Freezing one spin at a time: a lower bound for isobenzofuran in the Hubbard model

The molecule is C₈H₆O, with the SMILES c1ccc2cocc2c1. Its nine heavy atoms, numbered in that order, have one π orbital each, and the 10 bonds are 1–2–…–9, 1–9 and 4–8. The Hamiltonian is H = −t Σ hᵢⱼ + Σ εᵢnᵢ + U Σ nᵢ↑nᵢ↓, where hᵢⱼ = Σσ (c†ᵢσ cⱼσ + h.c.) hops along a bond. Here t = 1 and U = 6, so energies are in units of t. The site energy εᵢ is −5 on oxygen 6, and 0 elsewhere.

We bound E₀, the lowest energy of this finite lattice model with 10 π electrons, from below using only 9×9 matrices.

Bounds are rounded outwards (lower ones down, upper ones up), unless marked “about”. Gaps and percentages come from the printed numbers.

The Hückel levels are −5.388, −2.142, −1.235, −1.194, −0.295, 0.498, 1.267, 1.295 and 2.194, so 10 free electrons close a shell below a gap of 0.793. Minimizing the one-body part and the interaction separately gives about −14.51. From above, the best determinant found, which breaks spin symmetry with |n↑ − n↓| up to 0.91, gives −6.978 and a Lanczos vector of spin 0 over 15,876 determinants gives E₀ ≤ −7.817, a correlation energy of 0.839.

Every multiplet has a state with five electrons of each spin. Write H = H↑ + H↓, where H↑ has the up spins' one-body terms and half of the interaction. The down electrons don't move in H↑ (a Falicov–Kimball model), so its minimum is found by freezing them on five atoms, raising those by 3, and filling the lowest five levels. H↓ has the same minimum. There are 126 patterns, in 66 symmetry classes, and all were bounded in interval arithmetic in <0.01 s. These are the lowest eight and the highest two. A bond is cut if just one of its ends holds a frozen electron.

frozen on | equivalent patterns | bonds cut | moving electrons there | energy ≥
{1, 3, 4, 5, 8} | 2 | 6 | 1.31 | −5.0876
{1, 2, 3, 5, 8} | 2 | 7 | 1.35 | −5.0060
{2, 3, 4, 7, 9} | 2 | 7 | 1.35 | −4.9641
{1, 3, 4, 7, 8} | 2 | 6 | 1.32 | −4.9064
{1, 2, 3, 4, 7} | 2 | 5 | 1.33 | −4.8538
{1, 3, 4, 5, 7} | 2 | 7 | 1.34 | −4.8464
{2, 3, 4, 5, 8} | 2 | 4 | 1.29 | −4.8312
{3, 4, 5, 8, 9} | 2 | 4 | 1.31 | −4.8301
{1, 2, 3, 4, 6} | 2 | 5 | 1.36 | −3.0303
{1, 2, 3, 6, 9} | 1 | 4 | 1.44 | −2.8469

With {1, 3, 4, 5, 8} frozen, the filled levels are −5.315, −0.872, −0.402, 0.040 and 1.462, and the next is 3.109. Before rounding, the filled levels add up to the table's first energy, so E₀ ≥ 2×(−5.0876) = −10.1752. That closes 65% of the distance from −14.51 to the upper bound and leaves 281% of the correlation energy.

Nothing yet makes the frozen and the moving electrons share one density, as the two spins do at Sᶻ = 0 in any multiplet. Adding Σ wᵢ(nᵢ↑ − nᵢ↓) to H↑ and subtracting it from H↓ leaves H unchanged, and keeps the halves mirror images. A moving electron now pays wᵢ and a frozen one −wᵢ. The table gives mean densities per spin and atom for the pattern above, each rounded on its own, and tuned values of w, with w₁ = 0.

equivalent atoms | frozen | moving | trial state | w
1, 2 | 1/2 | 0.51 | 0.50 | 0
3, 9 | 1/2 | 0.55 | 0.50 | 0
4, 8 | 1 | 0.38 | 0.51 | −0.06
5, 7 | 1/2 | 0.57 | 0.51 | 0.04
6 | 0 | 0.99 | 0.95 | 0.7

lowest patterns now | bonds cut | filled levels' sum ≥ | Σw over the pattern | energy ≥
{1, 3, 5, 6, 8} | 9 | −3.6424 | 0.68 | −4.3224
{1, 2, 3, 5, 8} | 7 | −4.3396 | −0.02 | −4.3196
{1, 3, 4, 5, 8} | 6 | −4.3993 | −0.08 | −4.3193
{1, 3, 5, 6, 7} | 6 | −3.5345 | 0.78 | −4.3145
{3, 5, 6, 7, 9} | 6 | −3.5293 | 0.78 | −4.3093
{2, 3, 4, 7, 9} | 7 | −4.3030 | −0.02 | −4.2830

So E₀ ≥ 2×(−4.3224) = −8.6448, and the gap shrinks by 65%, to 99% of the correlation energy. For other electron numbers N the same steps give:

U | N | a lowest pattern at w = 0 | bonds cut | E₀ ≥ | with tuned w | E₀ ≤ (determinant)
6 | 8 | {1, 3, 5, 7} | 8 | −15.852 | −11.866 | −9.638
6 | 12 | {1, 2, 3, 4, 8, 9} | 2 | −0.470 | 1.405 | 3.320